Choosing moments to bound the energy of an acyclic C₁₃H₁₅ radical in the Hubbard model

The molecule is C₁₃H₁₅, with the SMILES [CH2]C=CC=CC(C=C)=C(C=C)C=C. Its 13 carbons, numbered in that order, have one π orbital each, and the 12 bonds are 1–2–…–8, 9–10–11, 12–13, 6–9 and 9–12. The Hamiltonian is H = −t Σ hᵢⱼ + U Σ nᵢ↑nᵢ↓, where hᵢⱼ = Σσ (c†ᵢσ cⱼσ + h.c.) hops along a bond. Here t = 1 and U = 3, so energies are in units of t.

E₀ is the lowest energy of this finite lattice model with 13 π electrons. Which of 12 families of constraints raise a lower bound on it most cheaply?

Bounds are rounded outwards (lower ones down, upper ones up). Unless stated otherwise, gaps and percentages come from the printed numbers.

The Hückel levels are ±2.189, ±1.732, ±1.414, ±1 (twice), ±0.457 and 0, so 13 free electrons leave an open shell, with one in the orbital at 0, at a total of −15.58. With the interaction, the best determinant found gives E₀ ≤ −7.1058, and a matrix-product state of bond dimension 200 gives E₀ ≤ −8.4183. Their difference, 1.3125, serves as the correlation energy.

A ground state chosen with total Sᶻ = ½ makes the matrix ⟨A†B⟩ positive semidefinite for A, B in any list of operators, and has ⟨A†(Σnᵢ − 13)⟩ = ⟨A†(Sᶻ − ½)⟩ = 0, so the least ⟨H⟩ under these conditions is a lower bound. The first list has 1, cᵢσ, nᵢ, nᵢ↑nᵢ↓, cᵢ↑cᵢ↓, the spins Sᵢ and their adjoints. Averaging over particle–hole conjugation and the symmetry (10↔12, 11↔13) leaves 484 unknown moments, and the bound is −15.5841, which up to rounding is no better than dropping the interaction. No state has the optimal moments found. They make atom 7 empty, single and double with probabilities p₀ = 0.000, p₁ = 1.000 and p₂ = 0.000, for which Cauchy–Schwarz limits √(⟨h₆₇⟩² + ⟨h₇₈⟩²) to √(8p₁)(√p₀ + √p₂) = 0.00, yet they have √(0.868² + 1.787²) = 1.99.

At atom 6 the equations of motion are
  [c₆↑, H] = −c₅↑ − c₇↑ − c₉↑ + 3n₆↓c₆↑,
  [n₆↓c₆↑, H] = 3n₆↓c₆↑ − (n₆↓c₅↑ − S⁻₆c₅↓ + c†₅↓c₆↑c₆↓) − (n₆↓c₇↑ − S⁻₆c₇↓ + c†₇↓c₆↑c₆↓) − (n₆↓c₉↑ − S⁻₆c₉↓ + c†₉↓c₆↑c₆↓).
They suggest some of these 12 candidates, each taken together with adjoints, spin-rotated images and i ↔ j:
- Hubbard operators: nᵢ↓cᵢ↑ on the 13 atoms
- bond hops: c†ᵢσ cⱼσ′ on the 12 bonds
- bond pairs: cᵢσ cⱼσ′ on the 12 bonds
- spin-dressed electrons: Sᶻᵢcⱼ↑ + S⁻ᵢcⱼ↓ on the 12 bonds
- charge-dressed electrons: nᵢcⱼ↑ on the 12 bonds
- pair-dressed holes: c†ⱼ↓cᵢ↑cᵢ↓ on the 12 bonds
- spin-3/2 operators: S⁺ᵢcⱼ↓ on the 12 bonds
- spin twists: Sᵢ×Sⱼ on the 12 bonds
- distant charge dressings: nᵢcₖ↑ on the 13 pairs i, k two bonds apart
- distant pairs: cᵢσ cₖσ′ on the 13 pairs i, k two bonds apart
- two-site density matrices: ρ ⪰ 0 on the 12 bonds
- three-site density matrices: ρ ⪰ 0 on the 13 connected triples

Each round tries every candidate left. The table gives the share of the remaining gap that it closes, and in brackets the moments that it adds. Of those that close at least 2% and a third of the round's largest share, the best per added moment is kept. A row ends when its family is kept. We stop after six rounds. Figures for sets whose bounds aren't printed use unrounded values.

candidate | round 1 | round 2 | round 3 | round 4 | round 5 | round 6
Hubbard operators | 88% (172) | 79% (142)
bond hops | 88% (662) | 79% (642) | 16% (642) | 16% (589) | 13% (756) | 9% (660)
bond pairs | 56% (258) | 35% (238) | 0% (238) | 0% (227) | 1% (227) | 8% (184)
spin-dressed electrons | 0% (419) | 41% (389) | 55% (577)
charge-dressed electrons | 65% (398) | 37% (368) | 19% (556) | 8% (858) | 11% (858) | 14% (731)
pair-dressed holes | 57% (378) | 24% (358) | 14% (546) | 11% (869) | 12% (869) | 19% (731)
spin-3/2 operators | 0% (609) | 10% (579) | 4% (767) | 26% (984) | 16% (963) | 4% (878)
spin twists | 0% (201) | 17% (201) | 0% (201) | 11% (190)
distant charge dressings | 2% (432) | 7% (432) | 7% (590) | 4% (977) | 4% (977) | 4% (882)
distant pairs | 1% (283) | 4% (283) | 0% (262) | 7% (262) | 0% (262) | 0% (251)
two-site density matrices | 46% (30)
three-site density matrices | 81% (975) | 66% (945) | 34% (913) | 29% (775) | 20% (732)

round | added | moments | largest block | seconds for the kept set | E₀ ≥ | gap/correlation energy
1 | two-site density matrices | 514 | 22 | 0.3 | −12.3057 | 296%
2 | Hubbard operators | 656 | 22 | 0.4 | −9.2522 | 64%
3 | spin-dressed electrons | 1233 | 42 | 1.6 | −8.7914 | 28%
4 | spin twists | 1423 | 42 | 2.7 | −8.7488 | 25%
5 | three-site density matrices | 2155 | 42 | 8.5 | −8.6843 | 20%
6 | bond pairs | 2339 | 42 | 8.8 | −8.6621 | 19%

The spin-dressed electrons work together with the two-site density matrices: they raise the bound by under 0.001 in round 1, but by 1.611 in round 2. Once the Hubbard operators are in, the gain from bond hops falls from 3.067 to 0.137. Leaving one family out of the final set multiplies its gap by 1.00 (two-site density matrices), 1.36 (Hubbard operators), 1.85 (spin-dressed electrons), 1.00 (spin twists), 1.34 (three-site density matrices) and 1.09 (bond pairs).

Here are some uncertified moments of the optima found, beside the symmetry-averaged trial state's. Some spin correlations are left out.

moment | round 1 | round 2 | round 6 | trial state
⟨n₁↑n₁↓⟩ | 0.070 | 0.076 | 0.093 | 0.097
⟨n₂↑n₂↓⟩ | 0.070 | 0.126 | 0.131 | 0.131
⟨n₃↑n₃↓⟩ | 0.070 | 0.107 | 0.121 | 0.127
⟨n₄↑n₄↓⟩ | 0.061 | 0.116 | 0.127 | 0.136
⟨n₅↑n₅↓⟩ | 0.061 | 0.107 | 0.123 | 0.130
⟨h₁₂⟩ | 1.304 | 1.317 | 1.320 | 1.390
⟨h₂₃⟩ | 1.368 | 1.052 | 0.971 | 0.891
⟨h₃₄⟩ | 1.263 | 1.112 | 1.156 | 1.191
⟨h₄₅⟩ | 1.248 | 1.133 | 1.095 | 1.041
⟨h₅₆⟩ | 1.164 | 1.001 | 1.042 | 1.041
⟨S₁·S₂⟩ | – | – | −0.422 | −0.458
⟨S₂·S₃⟩ | – | – | −0.240 | −0.192
⟨S₃·S₄⟩ | – | – | −0.328 | −0.331
⟨S₄·S₅⟩ | – | – | −0.295 | −0.254

The mean occupations per one-electron orbital, each rounded on its own, are:

level | round 1 | round 2 | round 6 | trial state
−2.189 | 1.984 | 1.952 | 1.918 | 1.910
−1.732 | 1.978 | 1.915 | 1.886 | 1.880
−1.414 | 1.894 | 1.880 | 1.860 | 1.851
−1.000 | 1.978 | 1.788 | 1.804 | 1.801
−0.457 | 1.879 | 1.479 | 1.665 | 1.671
0.000 | 1.000 | 1.000 | 1.000 | 1.000
0.457 | 0.121 | 0.521 | 0.335 | 0.329
1.000 | 0.022 | 0.212 | 0.196 | 0.199
1.414 | 0.106 | 0.120 | 0.140 | 0.149
1.732 | 0.022 | 0.085 | 0.114 | 0.120
2.189 | 0.016 | 0.048 | 0.082 | 0.090

With the multipliers checked in interval arithmetic, the families kept give −8.6621 ≤ E₀ ≤ −8.4183. For other values of U, here is the bracket with the first list and Hubbard operators, and the share of it that one more family closes.

U | 1 | 2 | 4 | 8 | 16
E₀ ≤ | −12.650 | −10.271 | −7.013 | −4.011 | −2.090
E₀ ≥ | −12.856 | −10.824 | −8.020 | −5.051 | −2.786
bond hops | 3% | 10% | 12% | 6% | 3%
bond pairs | 0% | 0% | 0% | <0.1% | 0.4%
spin-dressed electrons | 54% | 56% | 55% | 55% | 58%
charge-dressed electrons | 25% | 21% | 18% | 17% | 14%
pair-dressed holes | 17% | 12% | 8% | 6% | 4%
spin-3/2 operators | 2% | 1% | 1% | 1% | 0.5%
spin twists | 0% | 0% | 0% | 0% | 0%
distant charge dressings | 17% | 10% | 4% | 1% | 0.1%
distant pairs | 0% | 0% | 0% | 0% | 0%
two-site density matrices | 0% | <0.1% | 0.3% | 1% | 1%
three-site density matrices | 20% | 29% | 37% | 47% | 56%